A waveguide of width 5 with two bulges

x | 0 | 2 | 8 | 10 | 14 | 18 | 22 | 24
ceiling | 5 | 2 | 3 | 3 | 4 | 0 | 2 | 1
floor | 0 | −2 | −3 | −5 | −4 | −5 | −5 | −4

Two hard walls run straight between these heights, and level beyond them. Bound the eigenvalues λₙ of −∇² below the continuum.

Bounds are rounded outwards (lower ones down, upper ones up), and all levels with the potential V are rounded down. Gaps and percentages come from the printed numbers.

The continuum's edge is π²/25 = 0.3947842. A cross-section of width w costs at least V = π²/w², so the lowest level of −f″ + Vf is a lower bound. Trial states f(x) times the local transverse ground state instead see W = V + (π²(a² + ab + b²)/3 + (a − b)²/4)/w², where a and b are the floor's and ceiling's slopes. So every level of −f″ + Wf is an upper bound (Born–Huang).

x | w | a, b | Ww²
0 to 2 | 5 to 4 | −1, −3/2 | 31π²/12 + 1/16 = 25.56
2 to 8 | 4 to 6 | −1/6, 1/6 | 109π²/108 + 1/36 = 9.989
8 to 10 | 6 to 8 | −1, 0 | 4π²/3 + 1/4 = 13.41
10 to 14 | 8 | 1/4, 1/4 | 17π²/16 = 10.49
14 to 18 | 8 to 5 | −1/4, −1 | 23π²/16 + 9/64 = 14.33
18 to 22 | 5 to 7 | 0, 1/2 | 13π²/12 + 1/16 = 10.75
22 to 24 | 7 to 5 | 1/2, −1/2 | 13π²/12 + 1/4 = 10.94

At the energy edge − κ², the solution that decays on the left starts with f′/f = κ. By Sturm, a level lies lower exactly if f has a node or ends with f′/f < −κ. In unit steps, integrate with each step's least V at κ = 0.44, and with its largest W at κ = 0.35. The integration carries unrounded values.

to x | w there | least V | f′/f | largest W | f′/f
1 | 9/2 | 0.395 | 0.440 | 1.262 | 0.873
2 | 4 | 0.487 | 0.500 | 1.597 | 1.120
3 | 13/3 | 0.526 | 0.546 | 0.624 | 0.716
4 | 14/3 | 0.453 | 0.518 | 0.532 | 0.576
5 | 5 | 0.395 | 0.471 | 0.459 | 0.487
6 | 16/3 | 0.347 | 0.421 | 0.400 | 0.415
7 | 17/3 | 0.307 | 0.372 | 0.351 | 0.350
8 | 6 | 0.274 | 0.325 | 0.311 | 0.289
9 | 7 | 0.201 | 0.246 | 0.372 | 0.301
10 | 8 | 0.154 | 0.158 | 0.274 | 0.233
11 | 8 | 0.154 | 0.095 | 0.164 | 0.097
12 | 8 | 0.154 | 0.043 | 0.164 | −0.014
13 | 8 | 0.154 | −0.004 | 0.164 | −0.129
14 | 8 | 0.154 | −0.052 | 0.164 | −0.278
15 | 29/4 | 0.154 | −0.105 | 0.273 | −0.385
16 | 13/2 | 0.188 | −0.133 | 0.339 | −0.514
17 | 23/4 | 0.234 | −0.116 | 0.433 | −0.705
18 | 5 | 0.299 | −0.025 | 0.573 | −1.202
19 | 11/2 | 0.326 | 0.098 | 0.430 | node
20 | 6 | 0.274 | 0.154 | 0.356 | –
21 | 13/2 | 0.234 | 0.162 | 0.299 | –
22 | 7 | 0.201 | 0.139 | 0.255 | –
23 | 6 | 0.201 | 0.123 | 0.304 | –
24 | 5 | 0.274 | 0.173 | 0.438 | –

The first ends above −0.44 with no node, so no level is below 0.2011. The second has a node, so λ₁ ≤ 0.2723. These and finer steps give these levels, where with V only the first is a bound:

step | levels with V | with W
1 | 0.2097, 0.3034, 0.3726 | 0.2701, 0.38617
1/4 | 0.2174, 0.3207, 0.38624 | 0.2589, 0.3662
1/32 | 0.2198, 0.3261, 0.39015 | 0.2560, 0.3603

Cutting off a lead 1.5 widths down with a Robin wall of coefficient κ leaves a tail that costs at least its threshold minus κ². So λₙ is at least the smaller of that and the cut region's n-th level, which finite elements bound by Lehmann–Goerisch. The same functions, with tails that decay at the rate κ, give upper bounds. Binding is the edge minus the upper bound.

n | κ | lower | upper | binding/edge | gap/binding
1 | 0.3929 | 0.240354 | 0.240356 | 39.1% | 0.0013%
2 | 0.2181 | 0.347190 | 0.347195 | 12.1% | 0.011%

Neumann cuts at x = 0 and 24 leave level 3 at or above 0.4147, so exactly two levels lie below the edge. Of the binding energies of the first two, in steps of 1/32, V gives 113% and 144%, and W gives 90% and 72%. The stepped V also has one spurious level.